Raising a lower bound one operator at a time: 6 electrons in 5 orbitals of methoxyamine with its O–N bond stretched to 1.60 Å, with one electron removed

Methoxyamine (CH₅NO, SMILES CON), with its O–N bond stretched from 1.43 to 1.60 Å. Bond lengths in Å: N–H7 1.02. We keep 6 electrons in 5 delocalized RHF/6-31G* orbitals, named by their main parts, and freeze the other 20. Filled in the mean field: 1 = σ(N–H7) + σ(O–N) + sp(N), 2 = σ(N–H7) − σ(O–N), 3 = sp(N). Empty: 4 = σ*(O–N), 5 = σ*(N–H7).

Let a_p and b_p remove an up and a down electron from orbital p, and E_pq = a_p†a_q + b_p†b_q. Then H = Σ h_pq E_pq + ½ Σ (pq|rs) (E_pq E_rs − δ_qr E_ps) is defined by these rounded integrals, with h_pq = h_qp and (pq|rs) = (qp|rs) = (rs|pq). Any others are set to zero. That can drop small repulsion integrals, apart from their mean field, which we add to h. With that and the rounding, this H is only a model of the active space. Energies are in millihartree.
h11 = −3601, h22 = −3061, h33 = −3068, h44 = −2668, h55 = −2353, h12 = −65, h13 = −67, h14 = 307, h15 = −367, h23 = 59, h24 = −339, h25 = −278, h34 = −118, h35 = 93, h45 = −42
(11|11) = 675, (11|22) = 536, (11|33) = 555, (11|44) = 544, (11|55) = 599, (22|22) = 554, (22|33) = 478, (22|44) = 571, (22|55) = 474, (33|33) = 648, (33|44) = 513, (33|55) = 502, (44|44) = 658, (44|55) = 445, (55|55) = 658
(12|12) = 127, (13|13) = 79, (14|14) = 78, (15|15) = 101, (23|23) = 35, (24|24) = 146, (25|25) = 73, (34|34) = 51, (35|35) = 41, (45|45) = 24
(11|12) = 59, (11|13) = 2, (11|14) = −83, (11|15) = 87, (11|23) = −22, (11|24) = 77, (11|25) = 38, (11|34) = 29, (11|45) = −15, (22|12) = −33, (22|13) = −17, (22|14) = −19, (22|15) = 49, (22|23) = 10, (22|24) = −7, (22|25) = 39, (22|34) = −16, (22|35) = −19, (22|45) = 15, (33|12) = 16, (33|13) = 72, (33|14) = −62, (33|15) = 86, (33|23) = −29, (33|24) = 96, (33|25) = 82, (33|34) = 44, (33|35) = −34, (33|45) = 22, (44|12) = −79, (44|13) = −9, (44|14) = −40, (44|15) = 85, (44|23) = 27, (44|24) = −21, (44|25) = 62, (44|34) = −17, (44|35) = −39, (44|45) = 17, (55|12) = 119, (55|13) = −16, (55|14) = −50, (55|15) = 22, (55|23) = −45, (55|24) = 102, (55|34) = 43, (55|35) = 22, (55|45) = −15
(12|13) = −3, (12|14) = 5, (12|15) = −4, (12|23) = −28, (12|24) = 62, (12|25) = −14, (12|34) = 45, (12|35) = 33, (12|45) = −11, (13|14) = −4, (13|15) = 21, (13|23) = −6, (13|24) = 36, (13|25) = 30, (13|35) = 4, (13|45) = 19, (14|15) = −32, (14|23) = 25, (14|24) = −66, (14|25) = −19, (14|34) = −17, (14|35) = 20, (14|45) = 16, (15|23) = 10, (15|24) = 20, (15|25) = 69, (15|34) = 21, (15|35) = −24, (15|45) = 7, (23|24) = −44, (23|34) = −5, (23|35) = 7, (23|45) = 4, (24|25) = 31, (24|34) = 53, (24|35) = −3, (24|45) = 4, (25|34) = 13, (25|35) = −32, (25|45) = 25, (34|35) = 2, (34|45) = −3, (35|45) = −6

Here we take one electron away, and keep the same orbitals and geometry.

E₀ is the lowest energy of this finite-basis H for 5 electrons with total spin 1/2. ⟨H⟩ is linear in the moments γ_pq = ⟨E_pq⟩ and Γ(pq|rs) = ⟨E_pq E_rs⟩ − δ_qr γ_ps, the spin-free one- and two-electron reduced density matrices (RDMs). As H is real, we can take the state to be real, with γ_pq = γ_qp and Γ(pq|rs) = Γ(rs|pq) = Γ(qp|sr). Minimizing ⟨H⟩ over all values of the moments that meet a chosen set of necessary conditions is a semidefinite program, and gives a lower bound (the variational 2-RDM method, or bootstrap).

Our operators are the excitations E_pq, the triplet excitations M_pq = √6 b_p†a_q, the singlet pairs S_pq = b_q a_p + b_p a_q, the triplet pairs T_pq = √6 a_q a_p, the hole pairs S† and T†, and c_p = √2 a_p and c†. The square roots only clear fractions. Averaging a state over all directions of its spin leaves γ and Γ unchanged, so we always do so, for trial states too. Then γ and Γ determine the averages of our operators' products. Normal ordering gives
⟨E_pq†E_rs⟩ = δ_pr γ_qs + Γ(qp|rs)
⟨M_pq†M_rs⟩ = 3δ_pr γ_qs − Γ(qp|rs) − 2Γ(qs|rp)
⟨S_pq†S_rs⟩ = Γ(pr|qs) + Γ(ps|qr)
⟨T_pq†T_rs⟩ = Γ(pr|qs) − Γ(ps|qr)
For holes, add 2δ_pq w_rs + 2δ_rs w_pq − δ_ps w_rq − δ_rq w_ps to each Γ(pq|rs), where w = δ − γ.

The N-representability conditions that we impose are:
- Sum rules, two for the number of electrons and one for the total spin: Σ γ_pp = 5, Σ_r Γ(pq|rr) = 4γ_pq and Σ Γ(pq|qp) = −4.
- Box bounds: 0 ≤ γ_pp ≤ 2, 0 ≤ Γ(pp|qq) ≤ 4, and any other γ is within ±1 and Γ within ±2.
- ⟨A†A⟩ ≥ 0 for each single operator A above.
- The square O†O has ⟨O†O⟩ ≥ 0 for every real combination O of the operators in a chosen basis, so that their moment matrix ⟨A†B⟩ is positive semidefinite. It has a block for each type of operator, and the constant 1 counts as type E. Complete blocks give the P (S, T), Q (S†, T†) and G (E, M) conditions.

This H is small enough to diagonalize, so we do that first. To make a trial state, we take the main kets of the exact lowest state, and optimize and round their amplitudes. This trial state, which we don't normalize, gives an upper bound. In its kets, pq creates the singlet pair a_p†b_q† + a_q†b_p†, pp creates a_p†b_p†, and a lone p creates a_p†.
ψ = 200|11 22 3⟩ + 24|11 24 3⟩ − 24|11 44 3⟩ + 16|11 25 3⟩ + 14|11 22 4⟩ − 13|11 33 2⟩ − 10|11 33 4⟩ + 10|11 44 2⟩ − 10|12 44 3⟩ + 10|15 22 3⟩ − 8|14 22 3⟩ − 8|22 44 3⟩ − 8|22 55 3⟩ − 7|11 22 5⟩ − 7|11 55 3⟩ + 7|22 33 1⟩ − 6|12 33 4⟩ + 6|12 55 3⟩ + 4|11 34 2⟩ − 4|11 45 3⟩ − 4|22 44 1⟩ + 3|11 35 2⟩ − 3|11 55 2⟩ + 3|22 45 3⟩ + 3|25 33 1⟩ + 2|11 44 5⟩ − 2|12 33 5⟩ + 2|13 22 4⟩ − 2|15 44 3⟩ + 2|22 33 5⟩ + 2|22 45 1⟩ − 2|22 55 1⟩ − 2|24 55 3⟩ − 2|25 44 3⟩ + 2|44 55 3⟩ + |14 55 3⟩ − |25 44 1⟩
Its energy is U ≈ −11421.442, and its correlation energy, counted from the determinant of its most occupied natural orbitals, is 52. The orbitals hold 1.97, 1.92, 1.00, 0.08 and 0.03 electrons. By the gap we mean U minus the lower bound, and by a gain or loss a rise or fall of the lower bound. We also solve with complete blocks beforehand, and use that bound and E₀ to judge our progress and decide when to stop.

We start with the operators that come nearest to annihilating ψ, those whose ⟨A†A⟩ in ψ is under 0.5 times its average over all states with this number and spin:
Block E: all but the constant, E11, E22, E31, E32, E33, E41, E42, E43, E51, E52 and E53
Block M: all but M31, M32, M33, M41, M42, M43, M51, M52 and M53
Block S: all but S11, S12, S13, S22 and S23
Block S†: all but S34†, S35†, S44†, S45† and S55†
Block T: all but T12, T13 and T23
Block T†: all but T34†, T35† and T45†
Block c: c4, c5
Block c†: c1†, c2†
The bound is then −15345.

At each step we look for single operators or small groups that would rule out the current minimizer, and shortlist them, mainly by cheap estimates that use ψ. We try each candidate by solving again, and keep the one that raises the bound most per operator. Those that we show or work through are picked afterwards: the winner, and a sample that favours large gains and violations. Choices are made before rounding, and ties or very near ties are broken arbitrarily. Gains, losses and computed bounds follow from the rounded gaps, so a very small gain or loss shows as zero. Moments, matrix entries, weights and other diagnostics are each rounded from unrounded values, so they can disagree in the last digits, or show as zero when small. Numbers are computed in floating point unless they are called proved. Proved bounds are rounded outwards, and the windows between them come from the printed numbers, as do percentages. By the minimizer we mean the optimal moments, taken near their analytic centre if they aren't unique.

The dual solution is a certificate: it writes ⟨H⟩ as the bound plus nonnegative terms, such as weighted squares. A term's slack is its value in ψ, so the slacks add up to the gap and show where the bound, or ψ, falls short. In a tight certificate, an operator's square can therefore have a large weight only if the operator nearly annihilates ψ. A certificate's split into squares isn't unique, so squares that we quote in different places can come from different splits.

Step 1. The gap is 3924. We try 47 candidates, and show 9.
Terms with most slack, taking at most one from each block: 138(2 + Γ(15|25)) has 268; 146(2 + Γ(24|24)) has 259; 132(2 − Γ(14|24)) has 252.
(a) The minimizer has Γ(14|14) = −2 (−0.08 in ψ; coefficient 78 in ⟨H⟩, counting every term with this moment) and Γ(14|24) = 2 (0.09 in ψ; coefficient −132 in ⟨H⟩). For A = S11†, B = S12† and C = S44†,
⟨A†A⟩ = 4 − 4γ11 + 2Γ(11|11) = 0
⟨A†B⟩ = −2γ12 + 2Γ(11|12) = 0, ⟨B†B⟩ = 2 − γ11 − γ22 + Γ(11|22) + Γ(12|21) = 0
⟨A†C⟩ = 2Γ(14|14) = −4, ⟨B†C⟩ = 2Γ(14|24) = 4, ⟨C†C⟩ = 4 − 4γ44 + 2Γ(44|44) = 4
So O = A − B + C has ⟨O†O⟩ = −12, against 3.1 in ψ.
Adding S44† would constrain Γ(24|24), Γ(14|24), Γ(24|34), Γ(14|14) and 3 more, whose box-bound terms have slack 259 + 252 + 206 + 150 + 272 = 1139. It gains 1106.
(b) The minimizer has Γ(14|24) = 2 (0.09 in ψ; coefficient −132 in ⟨H⟩) and Γ(14|23) = −2 (−0.03 in ψ; coefficient 50 in ⟨H⟩). For A = M13, B = M14 and C = M42,
⟨A†A⟩ = 3γ33 − 2Γ(11|33) − Γ(13|31) = 0
⟨A†B⟩ = 3γ34 − 2Γ(11|34) − Γ(13|41) = 0, ⟨B†B⟩ = 3γ44 − 2Γ(11|44) − Γ(14|41) = 0
⟨A†C⟩ = −Γ(13|24) − 2Γ(14|23) = 6, ⟨B†C⟩ = −3Γ(14|24) = −6, ⟨C†C⟩ = 3γ22 − 2Γ(22|44) − Γ(24|42) = 6
So O = A − B − C has ⟨O†O⟩ = −18, against 5.0 in ψ.
Adding M42 would constrain Γ(24|24), Γ(14|24), Γ(24|34), Γ(23|24) and 11 more, whose box-bound terms have slack 259 + 252 + 206 + 171 + 830 = 1718. It gains 1619.
Gains from other candidates: E22, E51 and E52 → 2313; E51 → 1254; M41 → 1243; M51 → 1326; S12 → 1328; c3† → 4; c3† and c4† → 156.
We keep M42, which moves an electron from σ(N–H7) − σ(O–N) to σ*(O–N) and flips its spin. The new certificate has M42 in the square of M44 + 0.98 M45 + 0.93 M24 − 0.91 M42 + …, with weight 29, and its cross terms with M42 supply all of the coefficient 146 of Γ(24|24) in ⟨H⟩.

Step 2. The gap is 2305. We try 45 candidates.
Terms with most slack: 138(2 + Γ(15|25)) has 268; 101(2 + Γ(15|15)) has 194.
The off-diagonal moments that lower the minimizer's energy most, relative to ψ, are γ15 = 1 (0.09 in ψ; coefficient −734 in ⟨H⟩), Γ(15|25) = −2 (−0.06 in ψ; coefficient 138 in ⟨H⟩) and γ34 = 0.96 (0.06 in ψ; coefficient −236 in ⟨H⟩).
As a check, we then solve for each operator not yet in block E, with these gains: the constant → 286; E11 → 283; E22 → 298; E31 → 311; E32 → 131; E33 → 143; E41 → 626; E42 → 261; E43 → 340; E51 → 1081; E52 → 842; E53 → 489.
And for each not yet in block M: M31 → 185; M32 → 280; M33 → 203; M41 → 776; M43 → 362; M51 → 1117; M52 → 832; M53 → 483.
And for each not yet in block S: S11 → 705; S12 → 607; S13 → 444; S22 → 164; S23 → 354.
And for each not yet in block S†: S34† → 205; S35† → 269; S44† → 220; S45† → 455; S55† → 932.
And for each not yet in block T: T12 → 310; T13 → 138; T23 → 213.
And for each not yet in block T†: T34† → 100; T35† → 22; T45† → 253.
And for each not yet in block c: c1 → 116; c2 → 0; c3 → 109.
And for each not yet in block c†: c3† → 3; c4† → 0; c5† → 93.
The best of these is also the best of our candidates. We keep M51.

In tables, O combines the new operators, and perhaps some already in the basis, so that its square has a negative average at the minimizer.

Step 3. The gap is 1188. We try 38 candidates, and show 6.
Off the diagonal, the energy is lowered most by γ34 = 0.97 (0.06 in ψ; coefficient −236 in ⟨H⟩), γ35 = −0.96 (−0.03 in ψ; coefficient 186 in ⟨H⟩) and Γ(14|14) = −2 (−0.08 in ψ; coefficient 78 in ⟨H⟩).
The minimizer has Γ(25|35) = 2 (0.01 in ψ; coefficient −64 in ⟨H⟩), Γ(25|25) = −2 (−0.07 in ψ; coefficient 73 in ⟨H⟩), γ22 = 1.44, γ55 = 0.09, Γ(25|52) = −0.06, Γ(25|53) = 0.02 and Γ(35|53) = 0.04. For O = E52 + 0.9 E25 − 0.9 E35,
⟨O†O⟩ = [γ22 + Γ(25|52)] + 0.81[γ55 + Γ(25|52)] + 0.81[γ55 + Γ(35|53)] + 1.8Γ(25|25) − 1.8Γ(25|35) − 1.62Γ(25|53) = 1.38 + 0.02 + 0.11 − 3.60 − 3.60 − 0.03 = −5.72, against 1.8 in ψ.
Adding E52 would constrain Γ(25|25) and Γ(25|35), whose box-bound terms have slack 141 + 127 = 268. It gains 401.
Other candidates:
add | O | ⟨O†O⟩ | in ψ | gain
E11 | E34 − E35 − 0.7 E11 | −3.4 | 1.7 | 123
E31 | E31 − 0.8 E14 + 0.8 E25 | −5.6 | 1.0 | 147
M33 | M33 − 0.8 M15 + 0.8 M24 | −11 | 3.1 | 202
M41 | M13 + M41 − 0.9 M14 | −17 | 5.4 | 430
S23 | S55 − 0.9 S23 | −6.4 | 0.76 | 340
We keep M41.

Step 4. The gap is 758. We try 37 candidates, and show 8.
Slack in each block or other part of the certificate, leaving out any that rounds to zero: box bounds 542, E 10, M 169, S 29, S† 6, T 1, T† 1.
Terms with most slack: 73(2 + Γ(25|25)) has 141; 64(2 − Γ(25|35)) has 127; the square of M23 + 0.98 M25 + 0.66 M15 − 0.65 M44 + … with weight 27 has 93.
(a) The minimizer has Γ(25|35) = 2 (0.01 in ψ; coefficient −64 in ⟨H⟩), γ22 = 1.27, γ33 = 1.48, γ55 = 0.14, Γ(22|33) = 1.60, Γ(23|32) = −0.75 and Γ(55|55) = 0.06. For O = S23† − 0.7 S55†,
⟨O†O⟩ = [2 − γ22 − γ33 + Γ(22|33) + Γ(23|32)] + 0.49[4 − 4γ55 + 2Γ(55|55)] − 2.8Γ(25|35) = 0.10 + 1.74 − 5.60 = −3.76, against 1.9 in ψ.
Adding S55† would constrain Γ(25|25) and Γ(25|35), whose box-bound terms have slack 141 + 127 = 268. It gains 252.
(b) The minimizer has Γ(25|25) = −2 (−0.07 in ψ; coefficient 73 in ⟨H⟩), Γ(25|52) = −0.07, Γ(25|53) = 0.04 and Γ(35|53) = −0.03. For O = E52 + 0.9 E25 − 0.9 E35,
⟨O†O⟩ = [γ22 + Γ(25|52)] + 0.81[γ55 + Γ(25|52)] + 0.81[γ55 + Γ(35|53)] + 1.8Γ(25|25) − 1.8Γ(25|35) − 1.62Γ(25|53) = 1.20 + 0.06 + 0.09 − 3.60 − 3.60 − 0.06 = −5.91, against 1.8 in ψ.
Adding E52 would constrain Γ(25|25) and Γ(25|35), whose box-bound terms have slack 141 + 127 = 268. It gains 334.
(c) The minimizer has Γ(13|35) = −2 (−0.04 in ψ; coefficient 8 in ⟨H⟩) and Γ(23|35) = −2 (−0.08 in ψ; coefficient 14 in ⟨H⟩). For A = M33, B = M15 and C = M25,
⟨A†A⟩ = 3γ33 − 3Γ(33|33) = 1.33
⟨A†B⟩ = −2Γ(13|35) − Γ(15|33) = 4.25, ⟨B†B⟩ = 3γ55 − 2Γ(11|55) − Γ(15|51) = 0.23
⟨A†C⟩ = −2Γ(23|35) − Γ(25|33) = 3.90, ⟨B†C⟩ = −2Γ(12|55) − Γ(15|52) = 0.05, ⟨C†C⟩ = 3γ55 − 2Γ(22|55) − Γ(25|52) = 0.30
So O = A − 0.8B − 0.7C has ⟨O†O⟩ = −11, against 2.9 in ψ.
Adding M33 would constrain Γ(23|35), Γ(23|34) and Γ(13|35), whose box-bound terms have slack 27 + 21 + 16 = 64. It gains 210.
Gains from other candidates: E11 → 110; E53 → 300; M52 → 331; S23 → 350; S44† → 15.
We keep S23, which takes a singlet pair from σ(N–H7) − σ(O–N) and sp(N).

Step 5. The gap is 408. We try 34 candidates.
Slack by part: box bounds 179, E 13, M 166, S 42, S† 6, T 2.
Off the diagonal, the energy is lowered most by Γ(25|25) = −2 (−0.07 in ψ; coefficient 73 in ⟨H⟩), Γ(13|33) = −1.02 (−0.04 in ψ; coefficient 144 in ⟨H⟩), Γ(13|25) = −1.84 (−0.04 in ψ; coefficient 60 in ⟨H⟩) and Γ(13|24) = −1.33 (−0.03 in ψ; coefficient 72 in ⟨H⟩).
As a check, we then solve for each operator not yet in block E, with these gains: the constant → 11; E11 → 11; E22 → 34; E31 → 66; E32 → 42; E33 → 4; E41 → 8; E42 → 73; E43 → 25; E51 → 34; E52 → 196; E53 → 41.
And for each not yet in block M: M31 → 37; M32 → 61; M33 → 33; M43 → 18; M52 → 189; M53 → 23.
And for each not yet in block S: S11 → 7; S12 → 26; S13 → 27; S22 → 202.
And for each not yet in block S†: S34† → 25; S35† → 35; S44† → 10; S45† → 10; S55† → 135.
And for each not yet in block T: T12 → 52; T13 → 11; T23 → 23.
And for each not yet in block T†: T34† → 22; T35† → 36; T45† → 11.
And for each not yet in block c†: c3† → 2; c4† → 0; c5† → 0.
The best of these is also the best of our candidates. We keep S22, which takes a singlet pair from σ(N–H7) − σ(O–N). The new certificate has S22 in the square of S24 + 0.84 S25 − 0.54 S55 − 0.41 S22 + …, with weight 83, and its cross terms with S22 supply all of the coefficient 73 of Γ(25|25) in ⟨H⟩.

Step 6. The gap is 205.5. We try 33 candidates.
Slack by part: box bounds 38, E 10, M 111, S 35, S† 5, T 4, T† 3.
Terms with most slack: the square of M25 + 0.68 M23 − 0.44 M24 − 0.37 M51 + … with weight 64 has 66; the square of S25 + 0.58 S23 − 0.56 S24 + 0.51 S15 + … with weight 75 has 23.
Off the diagonal, the energy is lowered most by Γ(13|33) = −1.04 (−0.04 in ψ; coefficient 144 in ⟨H⟩), Γ(13|25) = −1.55 (−0.04 in ψ; coefficient 60 in ⟨H⟩) and Γ(13|24) = −0.93 (−0.03 in ψ; coefficient 72 in ⟨H⟩).
As a check, we then solve for each operator not yet in block E, with these gains: the constant → 3.1; E11 → 3.0; E22 → 7.6; E31 → 55.0; E32 → 23.6; E33 → 2.0; E41 → 9.9; E42 → 44.9; E43 → 21.1; E51 → 32.0; E52 → 48.3; E53 → 32.0.
And for each not yet in block M: M31 → 37.2; M32 → 24.4; M33 → 26.1; M43 → 13.5; M52 → 38.2; M53 → 20.6.
And for each not yet in block S: S11 → 8.7; S12 → 23.3; S13 → 24.4.
And for each not yet in block S†: S34† → 16.4; S35† → 27.4; S44† → 8.5; S45† → 5.7; S55† → 5.7.
And for each not yet in block T: T12 → 38.8; T13 → 10.4; T23 → 15.6.
And for each not yet in block T†: T34† → 8.4; T35† → 34.1; T45† → 9.8.
And for each not yet in block c†: c3† → 1.4; c4† → 0.0; c5† → 0.0.
The best of these is also the best of our candidates. We keep E31.

If a square averages to −v at the minimizer, forcing it up to zero should raise the bound by about kv²/2, where k is its stiffness. A new operator often gains more than that, since it allows other squares too. One extra solve gives the stiffness of every square: 1/k = gᵀ(∇²Φ)⁻¹g, where g is the gradient of that average with respect to the independent moments, and Φ = −μ Σ log det is the interior-point solver's barrier, summed over the blocks and scalar inequalities, at the central path's point with μ = gap/200. These estimates can be a poor guide, so we leave them out at steps where box bounds account for much of the gap.

Step 7. The gap is 150.5. We try 32 candidates, and show 9.
Terms with most slack: the square of M25 + 0.41 M15 + 0.4 M23 − 0.4 M24 + … with weight 85 has 43; the square of S25 − 0.77 S24 + 0.66 S23 − 0.49 S55 + … with weight 63 has 22.
(a) The minimizer has γ13 = −0.98 (−0.03 in ψ; coefficient −134 in ⟨H⟩). For A = T15† and B = T35†,
⟨A†A⟩ = 6 − 3γ11 − 3γ55 + Γ(11|55) − Γ(15|51) = 0.09
⟨A†B⟩ = −3γ13 + Γ(13|55) − Γ(15|53) = 3.02, ⟨B†B⟩ = 6 − 3γ33 − 3γ55 + Γ(33|55) − Γ(35|53) = 2.70
So O = A − 0.7B has ⟨O†O⟩ = −2.8, against 1.4 in ψ.
Adding T35† would give the enlarged matrix the lowest eigenvalue −1.9, whose eigenvector's square has stiffness 0.85, which suggests a gain of 1.5. It gains 2.3. The new minimizer satisfies this square mainly by moving γ13 from −0.98 to −0.09.
(b) The minimizer has Γ(24|35) = 1.18 (0.00 in ψ; coefficient −6 in ⟨H⟩), γ22 = 1.78, γ55 = 0.13, Γ(24|42) = 0.01 and Γ(35|53) = −0.07. For O = E35 − 0.5 E42,
⟨O†O⟩ = [γ55 + Γ(35|53)] + 0.25[γ22 + Γ(24|42)] − Γ(24|35) = 0.06 + 0.45 − 1.18 = −0.67, against 0.49 in ψ.
Adding E42 would give eigenvalue −0.74 and stiffness 66, so we expect 18. It gains 33.3.
(c) The minimizer has Γ(24|35) = 1.18 (0.00 in ψ; coefficient −6 in ⟨H⟩) and Γ(25|34) = −0.96 (0.00 in ψ; coefficient 26 in ⟨H⟩). For A = T23† and B = T45†,
⟨A†A⟩ = 6 − 3γ22 − 3γ33 + Γ(22|33) − Γ(23|32) = 0.20
⟨A†B⟩ = Γ(24|35) − Γ(25|34) = 2.14, ⟨B†B⟩ = 6 − 3γ44 − 3γ55 + Γ(44|55) − Γ(45|54) = 5.28
So O = A − 0.4B has ⟨O†O⟩ = −0.67, against 1.0 in ψ.
Adding T45† would give eigenvalue −0.74 and stiffness 23, so we expect 6.3. It gains 10.0.
Gains from other candidates: E11 → 6.1; E22 → 9.5; M32 → 9.5; M33 → 11.0; M52 → 31.9; T23 → 18.1.
We keep E42, which moves an electron from σ(N–H7) − σ(O–N) to σ*(O–N).

Step 8. The gap is 117.2. We try 32 candidates, and show 12.
(a) The minimizer has Γ(13|33) = −1.03 (−0.04 in ψ; coefficient 144 in ⟨H⟩), γ33 = 1.04, Γ(11|33) = 2.01, Γ(13|31) = −0.97 and Γ(33|33) = 0.15. For O = M13 − 0.7 M33,
⟨O†O⟩ = [3γ33 − 2Γ(11|33) − Γ(13|31)] + 0.49[3γ33 − 3Γ(33|33)] + 4.2Γ(13|33) = 0.07 + 1.31 − 4.33 = −2.95, against 1.3 in ψ.
Adding M33 would give eigenvalue −2.2 and stiffness 0.86, so we expect 2.1. It gains 13.9.
(b) The minimizer has Γ(13|22) = −2 (−0.06 in ψ; coefficient −34 in ⟨H⟩), γ22 = 1.82 and Γ(22|22) = 1.69. For O = E13 + 0.5 E22,
⟨O†O⟩ = [γ33 + Γ(13|31)] + 0.25[γ22 + Γ(22|22)] + Γ(13|22) = 0.07 + 0.88 − 2.00 = −1.05, against 0.91 in ψ.
Adding E22 would give eigenvalue −1.4 and stiffness 1.2, so we expect 1.2. It gains 19.6.
Gains from other candidates: E41 → 5.8; E43 → 5.6; E51 → 11.4; E52 → 10.1; M32 → 6.5; M53 → 6.2; S34† → 7.8; S45† → 6.8; T23 → 5.3; c3† → 1.4.
We keep E22, which counts the electrons in σ(N–H7) − σ(O–N).

Step 9. The gap is 97.6. We try 30 candidates, and show 10.
Off the diagonal, the energy is lowered most by Γ(15|25) = −0.25 (−0.06 in ψ; coefficient 138 in ⟨H⟩), γ34 = 0.14 (0.06 in ψ; coefficient −236 in ⟨H⟩), Γ(13|33) = −0.16 (−0.04 in ψ; coefficient 144 in ⟨H⟩) and Γ(24|33) = 0.09 (0.18 in ψ; coefficient 192 in ⟨H⟩).
add | lowest eigenvector of the enlarged matrix | eigenvalue −v | eigenvector's square in ψ | k | kv²/2 | gain
E51 | 0.7 E23 + 0.4 E24 + 0.3 E51 + 0.3 E25 + … | −0.24 | 0.19 | 67 | 1.9 | 18.5
E52 | 0.5 E15 + 0.5 E25 − 0.4 E14 + 0.2 E52 + … | −0.11 | 0.10 | 1400 | 8.5 | 15.1
M31 | 0.8 M25 − 0.4 M31 + 0.2 M35 + 0.2 M24 + … | −0.59 | 0.45 | 8.9 | 1.5 | 7.9
M43 | 0.6 M15 + 0.5 M44 + 0.4 M24 − 0.2 M43 + … | −0.16 | 0.11 | 100 | 1.3 | 3.4
M52 | 0.7 M13 + 0.4 M25 + 0.4 M15 − 0.3 M52 + … | −0.56 | 0.35 | 23 | 3.6 | 21.9
S12 | 0.7 S35 + 0.4 S55 + 0.4 S12 + 0.3 S34 + … | −0.39 | 0.18 | 61 | 4.6 | 19.6
S34† | 0.5 S12† + 0.4 S34† − 0.4 S22† + 0.4 S33† + … | −0.19 | 0.091 | 150 | 2.7 | 8.1
S55† | 0.6 S11† + 0.5 S22† + 0.4 S12† + 0.2 S55† + … | −0.14 | 0.089 | 520 | 5.1 | 9.3
T23 | 0.8 T24 − 0.3 T14 + 0.2 T45 − 0.2 T23 + … | −0.041 | 0.067 | 170 | 0.1 | 0.4
T34†, T35†, T45† | 0.6 T12† + 0.6 T15† − 0.4 T14† + 0.3 T24† + … | −0.13 | 0.12 | 86 | 0.7 | 1.5
We keep M52, which moves an electron from σ(N–H7) − σ(O–N) to σ*(N–H7) and flips its spin.

Step 10. The gap is 75.7. We try 33 candidates, and show 9.
Slack by part: E 22, M 36, S 12, S† 4, T 2.
Terms with most slack: the square of M15 + 0.79 M55 − 0.74 M14 − 0.71 M35 + … with weight 43 has 17; the square of E25 + 0.91 E15 + 0.65 E24 + 0.53 E13 + … with weight 65 has 12; the square of S24 − 0.72 S44 − 0.57 S25 − 0.46 S23 + … with weight 47 has 8.
add | eigenvector | −v | in ψ | k | kv²/2 | gain
E32 | 0.6 E14 − 0.5 E24 − 0.3 E12 + 0.3 E32 + … | −0.060 | 0.054 | 690 | 1.2 | 3.2
E41 | 0.6 E35 − 0.4 E25 + 0.3 E14 + 0.3 E41 + … | −0.14 | 0.11 | 290 | 2.8 | 10.6
E43 | 0.5 E13 − 0.4 E25 − 0.4 E24 − 0.3 E43 + … | −0.071 | 0.050 | 620 | 1.6 | 4.3
E52 | 0.6 E14 − 0.4 E15 − 0.4 E13 − 0.2 E52 + … | −0.069 | 0.074 | 1800 | 4.3 | 8.1
M32 | 0.5 M14 + 0.4 M12 + 0.4 M15 − 0.3 M32 + … | −0.22 | 0.13 | 130 | 3.1 | 6.8
M33 | 0.5 M34 + 0.5 M13 − 0.3 M14 − 0.3 M33 + … | −0.17 | 0.22 | 240 | 3.5 | 8.2
M43 | 0.7 M15 + 0.4 M44 + 0.3 M24 − 0.3 M43 + … | −0.23 | 0.17 | 89 | 2.4 | 6.7
S34† | 0.6 S22† − 0.5 S12† − 0.5 S34† − 0.3 S33† + … | −0.21 | 0.093 | 150 | 3.3 | 7.9
T13 | 0.6 T15 + 0.4 T45 − 0.4 T34 + 0.2 T13 + … | −0.018 | 0.073 | 150 | <0.1 | 0.1
We keep E41.

Step 11. The gap is 65.1. We try 31 candidates, and show 7.
Off the diagonal, the energy is lowered most by Γ(15|34) = −0.33 (−0.01 in ψ; coefficient 42 in ⟨H⟩), Γ(24|33) = 0.11 (0.18 in ψ; coefficient 192 in ⟨H⟩), γ34 = 0.11 (0.06 in ψ; coefficient −236 in ⟨H⟩) and Γ(13|33) = −0.12 (−0.04 in ψ; coefficient 144 in ⟨H⟩).
add | eigenvector | −v | in ψ | k | kv²/2 | gain
E11 | 0.5 E22 − 0.4 E11 + 0.4 E13 + 0.3 E45 + … | −0.062 | 0.033 | 810 | 1.6 | 4.5
E43 | 0.7 E15 + 0.4 E43 + 0.4 E25 − 0.3 E13 + … | −0.16 | 0.093 | 250 | 3.2 | 9.9
E51 | 0.6 E34 + 0.4 E15 + 0.3 E24 + 0.2 E51 + … | −0.10 | 0.088 | 990 | 5.0 | 11.8
M32 | 0.5 M14 − 0.5 M24 + 0.4 M12 − 0.3 M32 + … | −0.21 | 0.12 | 160 | 3.5 | 7.4
S13 | 0.7 S45 − 0.4 S55 + 0.3 S13 − 0.2 S14 + … | −0.069 | 0.085 | 280 | 0.7 | 1.6
S34† | 0.6 S22† − 0.5 S12† − 0.4 S34† − 0.3 S33† + … | −0.20 | 0.086 | 140 | 2.8 | 8.0
T23 | 0.6 T24 + 0.4 T45 − 0.4 T14 − 0.2 T23 + … | −0.022 | 0.050 | 330 | 0.1 | 0.2
We keep E51.

Step 12. The gap is 53.3. We try 26 candidates, and show 8.
add | eigenvector | −v | in ψ | k | kv²/2 | gain
E11 | 0.5 E22 − 0.4 E11 − 0.3 E34 + 0.3 E13 + … | −0.048 | 0.052 | 850 | 1.0 | 3.2
E43 | 0.5 E15 − 0.5 E13 + 0.4 E25 + 0.3 E43 + … | −0.11 | 0.065 | 470 | 2.8 | 7.8
M31 | 0.5 M24 + 0.4 M35 + 0.4 M25 − 0.2 M31 + … | −0.11 | 0.10 | 300 | 1.8 | 3.3
M32 | 0.5 M14 − 0.5 M24 + 0.4 M12 − 0.3 M32 + … | −0.24 | 0.14 | 160 | 4.6 | 8.5
S12 | 0.5 S35 + 0.4 S34 + 0.4 S55 + 0.2 S12 + … | −0.091 | 0.027 | 880 | 3.6 | 6.9
S13 | 0.8 S45 + 0.4 S33 + 0.3 S13 − 0.2 S14 + … | −0.034 | 0.059 | 250 | 0.1 | 0.2
S34† | 0.6 S22† − 0.5 S12† − 0.4 S34† − 0.2 S33† + … | −0.21 | 0.084 | 150 | 3.3 | 7.7
S44† | 0.7 S11† + 0.5 S22† + 0.3 S23† + 0.2 S44† + … | −0.079 | 0.027 | 480 | 1.5 | 2.6
We keep M32, which moves an electron from σ(N–H7) − σ(O–N) to sp(N) and flips its spin. The new certificate has M32 in the square of M14 + 0.83 M15 − 0.67 M24 − 0.28 M32 + …, with weight 32, and its cross terms with M32 supply 36 of the coefficient 72 of Γ(13|24) in ⟨H⟩.

Step 13. The gap is 44.8. We try 26 candidates, and show 9.
Off the diagonal, the energy is lowered most by γ34 = 0.11 (0.06 in ψ; coefficient −236 in ⟨H⟩), Γ(13|33) = −0.10 (−0.04 in ψ; coefficient 144 in ⟨H⟩), Γ(15|15) = −0.15 (−0.08 in ψ; coefficient 101 in ⟨H⟩) and Γ(24|34) = −0.12 (−0.06 in ψ; coefficient 106 in ⟨H⟩).
add | eigenvector | −v | in ψ | k | kv²/2 | gain
1 | 0.4 E15 − 0.3 E44 − 0.3 E22 + 0.5 + … | −0.0091 | 0.010 | 8800 | 0.4 | 1.2
E32 | 0.6 E14 − 0.5 E24 − 0.3 E12 + 0.2 E32 + … | −0.025 | 0.017 | 2700 | 0.8 | 2.7
E43 | 0.5 E15 − 0.4 E13 + 0.4 E25 + 0.3 E43 + … | −0.10 | 0.059 | 460 | 2.3 | 6.8
M33 | 0.5 M13 − 0.4 M14 + 0.4 M34 − 0.2 M33 + … | −0.12 | 0.11 | 340 | 2.4 | 4.7
M43 | 0.5 M24 + 0.5 M44 − 0.5 M14 − 0.2 M43 + … | −0.12 | 0.064 | 340 | 2.4 | 4.7
S11, S13 | 0.6 S44 + 0.5 S55 − 0.4 S45 − 0.3 S13 + … | −0.085 | 0.047 | 250 | 0.9 | 3.9
S12 | 0.5 S55 + 0.4 S34 + 0.4 S24 + 0.2 S12 + … | −0.059 | 0.022 | 1600 | 2.8 | 4.6
S34† | 0.5 S22† − 0.5 S12† − 0.4 S34† − 0.3 S24† + … | −0.10 | 0.050 | 250 | 1.3 | 3.3
T35†, T45† | 0.8 T15† + 0.3 T13† − 0.2 T12† − 0.2 T24† + … | −0.0028 | 0.016 | 850 | <0.1 | 0.0
We keep E43, which moves an electron from sp(N) to σ*(O–N).

Step 14. The gap is 38.0. We try 23 candidates.
Terms with most slack: the square of E15 + 0.97 E25 − 0.9 E14 − 0.89 E35 + … with weight 60 has 6; the square of M55 − 0.95 M14 + 0.91 M15 + 0.86 M25 + … with weight 25 has 5.
As a check, we then solve for each operator not yet in block E, with these gains: the constant → 2.1; E11 → 2.9; E32 → 3.1; E33 → 1.1; E52 → 4.8; E53 → 3.6.
And for each not yet in block M: M31 → 1.7; M33 → 3.8; M43 → 3.0; M53 → 2.9.
And for each not yet in block S: S11 → 1.4; S12 → 3.7; S13 → 0.3.
And for each not yet in block S†: S34† → 2.1; S35† → 0.7; S44† → 1.0; S45† → 0.4; S55† → 0.8.
And for each not yet in block T: T12 → 0.3; T13 → 0.3; T23 → 0.1.
And for each not yet in block T†: T34† → 0.1; T35† → 0.0; T45† → 0.0.
The best of these is also the best of our candidates. We keep E52, which moves an electron from σ(N–H7) − σ(O–N) to σ*(N–H7).

Step 15. The gap is 33.2. We try 26 candidates, and show 8.
Off the diagonal, the energy is lowered most by Γ(15|15) = −0.17 (−0.08 in ψ; coefficient 101 in ⟨H⟩), Γ(13|33) = −0.10 (−0.04 in ψ; coefficient 144 in ⟨H⟩) and γ34 = 0.09 (0.06 in ψ; coefficient −236 in ⟨H⟩).
add | eigenvector | −v | in ψ | k | kv²/2 | gain
1 | 0.4 E44 + 0.3 E22 − 0.3 E24 − 0.6 + … | −0.0089 | 0.0084 | 21000 | 0.8 | 2.1
E32 | 0.7 E14 − 0.5 E24 − 0.4 E12 + 0.2 E32 + … | −0.034 | 0.021 | 1900 | 1.1 | 3.9
E53 | 0.6 E13 + 0.5 E23 + 0.3 E14 + 0.2 E53 + … | −0.049 | 0.040 | 690 | 0.8 | 3.4
M31 | 0.6 M24 + 0.5 M35 + 0.3 M25 − 0.2 M31 + … | −0.073 | 0.053 | 480 | 1.3 | 2.0
M33 | 0.5 M13 + 0.5 M15 − 0.4 M35 − 0.2 M33 + … | −0.078 | 0.082 | 570 | 1.7 | 3.4
M43 | 0.6 M24 + 0.5 M44 + 0.3 M15 − 0.2 M43 + … | −0.074 | 0.038 | 770 | 2.1 | 3.6
S34† | 0.5 S22† − 0.5 S12† − 0.4 S33† − 0.3 S34† + … | −0.077 | 0.039 | 330 | 1.0 | 2.6
T35† | 0.9 T15† + 0.3 T25† − 0.2 T14† − 0.07 T35† + … | −0.012 | 0.014 | 950 | 0.1 | 0.2
We keep E32, which moves an electron from σ(N–H7) − σ(O–N) to sp(N).

Step 16. The gap is 29.25. We try 24 candidates, and show 10.
Slack by part: E 13.1, M 8.8, S 4.6, S† 1.2, T 1.4, T† 0.2.
add | eigenvector | −v | in ψ | k | kv²/2 | gain
1 | 0.4 E44 − 0.3 E12 + 0.3 E22 − 0.6 + … | −0.012 | 0.0031 | 19000 | 1.4 | 3.50
E11 | 0.4 E11 − 0.4 E22 + 0.4 E55 − 0.3 E44 + … | −0.033 | 0.0073 | 1900 | 1.0 | 3.44
E53 | 0.6 E13 + 0.5 E23 + 0.4 E14 + 0.2 E53 + … | −0.047 | 0.035 | 790 | 0.87 | 2.89
M33 | 0.5 M35 − 0.4 M15 + 0.4 M14 + 0.2 M33 + … | −0.081 | 0.077 | 560 | 1.8 | 3.70
S11 | 0.7 S55 + 0.6 S44 + 0.2 S35 + 0.1 S11 + … | −0.057 | 0.030 | 660 | 1.1 | 1.54
S13 | 0.5 S15 + 0.5 S33 + 0.4 S45 + 0.2 S13 + … | −0.012 | 0.045 | 690 | 0.05 | 0.10
S35† | 0.6 S23† + 0.4 S11† − 0.4 S33† + 0.3 S35† + … | −0.066 | 0.042 | 320 | 0.70 | 1.13
S44† | 0.7 S11† + 0.6 S22† + 0.3 S23† + 0.2 S44† + … | −0.061 | 0.023 | 490 | 0.91 | 1.52
S55† | 0.8 S11† + 0.3 S12† − 0.3 S23† + 0.1 S55† + … | −0.037 | 0.017 | 1300 | 0.89 | 1.11
T23 | 0.7 T24 − 0.4 T35 − 0.3 T14 − 0.1 T23 + … | −0.019 | 0.023 | 750 | 0.14 | 0.31
We keep M33, which flips the spin in sp(N).

Steps 17 to 23, showing only what we keep:
step | gap | add | O | ⟨O†O⟩ | in ψ | gain
17 | 25.55 | 1 | E44 + E45 − 0.9 E12 + 0.9 E22 + 0.1 E32 − 1.8 | −0.024 | 0.021 | 3.91
18 | 21.64 | E11 | E45 − 0.7 E11 + 0.7 E13 + 0.5 E22 + 0.4 E54 + 0.45 | −0.0081 | 0.029 | 2.89
19 | 18.75 | M43 | M15 + 0.7 M24 − 0.2 M43 − 0.1 M42 − 0.1 M51 | −0.037 | 0.12 | 2.46
20 | 16.29 | E53 | E13 + 0.9 E23 − 0.6 E15 + 0.2 E53 + 0.05 E41 | −0.011 | 0.031 | 2.19
21 | 14.10 | S11 | S55 + 0.9 S44 + 0.2 S22 + 0.15 S11 | −0.057 | 0.044 | 1.41
22 | 12.69 | S44† | S11† + 0.8 S22† + 0.6 S33† + 0.2 S44† | −0.051 | 0.036 | 0.84
23 | 11.85 | S55† | S11† + 0.7 S22† + 0.15 S44† + 0.1 S55† | −0.021 | 0.013 | 0.83

With 23 operators added, the bound is −11432.46 and the gap is 11.02. We stop here to keep the program small.

To judge what completing one block would gain, we can add up kv²/2 over the negative eigenvectors that it would have at the last minimizer:
block | lowest eigenvalue | Σ kv²/2 | gain
E | 0 | 0 | 0.00
M | −0.020 | 0.42 | 0.77
S | −0.016 | 0.31 | 0.63
S† | −0.042 | 0.59 | 1.30
T | −0.0012 | 0.01 | 0.08
T† | 0.0005 | 0 | 0.00
Completing every block, which gives all of P, Q and G, would leave a gap of 8.73. Adding the T1 and T2 conditions as well, ⟨O†O + OO†⟩ ≥ 0 for every cubic O, would leave 1.642.

A cheaper search takes the candidate with the highest score per operator at each step, without trying the others. Let −v be the lowest eigenvalue that the candidate's block would have at the minimizer, and s the average in ψ of that eigenvector's square. To offset the factors √6, we divide the violations in blocks M, T and T† by 3 before comparing them. From the same start, each score picks up to 13 operators, and stops sooner if it finds no candidate that fits. These are its picks, and the gap after each:
By the violation v: S11 → 3091; S12 → 2027; S13 → 1564; S22 → 796; S23 → 400; E42 → 154.7; E51 → 81.6; E31 → 68.9; E53 → 61.7; S34† → 57.5; S44† → 49.4; E22 → 31.7; S35† → 30.3.
By the relative violation v/(v + s): S23 → 3395; S34† → 2954; S13 → 2560; S35† → 2224; S12 → 1450; S45† → 1201; E43 → 1134; E31 → 1017; S22 → 555; S11 → 202.8; S44† → 194.5; S55† → 189.9; E42 → 46.2.
By their product v²/(v + s): S34† → 3434; S44† → 2324; S55† → 1353; S35† → 1062; S45† → 594; E32 → 403; E43 → 332; E42 → 138.9; S22 → 110.4; E11 → 73.3; S23 → 63.7; S12 → 46.3; S11 → 39.7.
The search above left 38.0 after 13 operators.

The sum-of-squares certificate for the conditions that we chose, rounded to rational numbers and verified in exact arithmetic, proves E₀ ≥ −11432.46. These are some of its main squares:
weight | operator | slack
260 | E15 + 0.69 E25 − 0.42 E55 + 0.98 + … | 1.2
179 | E24 − 0.56 E22 − 0.54 E44 + 1.17 + … | 0.6
112 | E12 + 0.56 E55 − 0.44 E45 − 0.37 E44 + … | 0.8
63 | M15 + 0.58 M25 − 0.54 M11 − 0.38 M12 + … | 0.9
47 | M24 − 0.79 M14 − 0.39 M11 + 0.35 M44 + … | 0.9
26 | M44 + 0.56 M55 + 0.45 M12 + 0.32 M11 + … | 0.6
Since E15 puts an electron into the nearly full orbital 1, it nearly annihilates ψ, and its square averages to only 0.016 there.
Since E12 puts an electron into the nearly full orbital 1, it nearly annihilates ψ, and its square averages to only 0.034 there.

With the trial state, we have proved −11432.46 ≤ E₀ ≤ −11421.44, a window of 11.02, or 21% of ψ's correlation energy. Our earlier diagonalization gave E₀ ≈ −11422.62, so the lower bound is off by 9.84 and the upper by 1.18.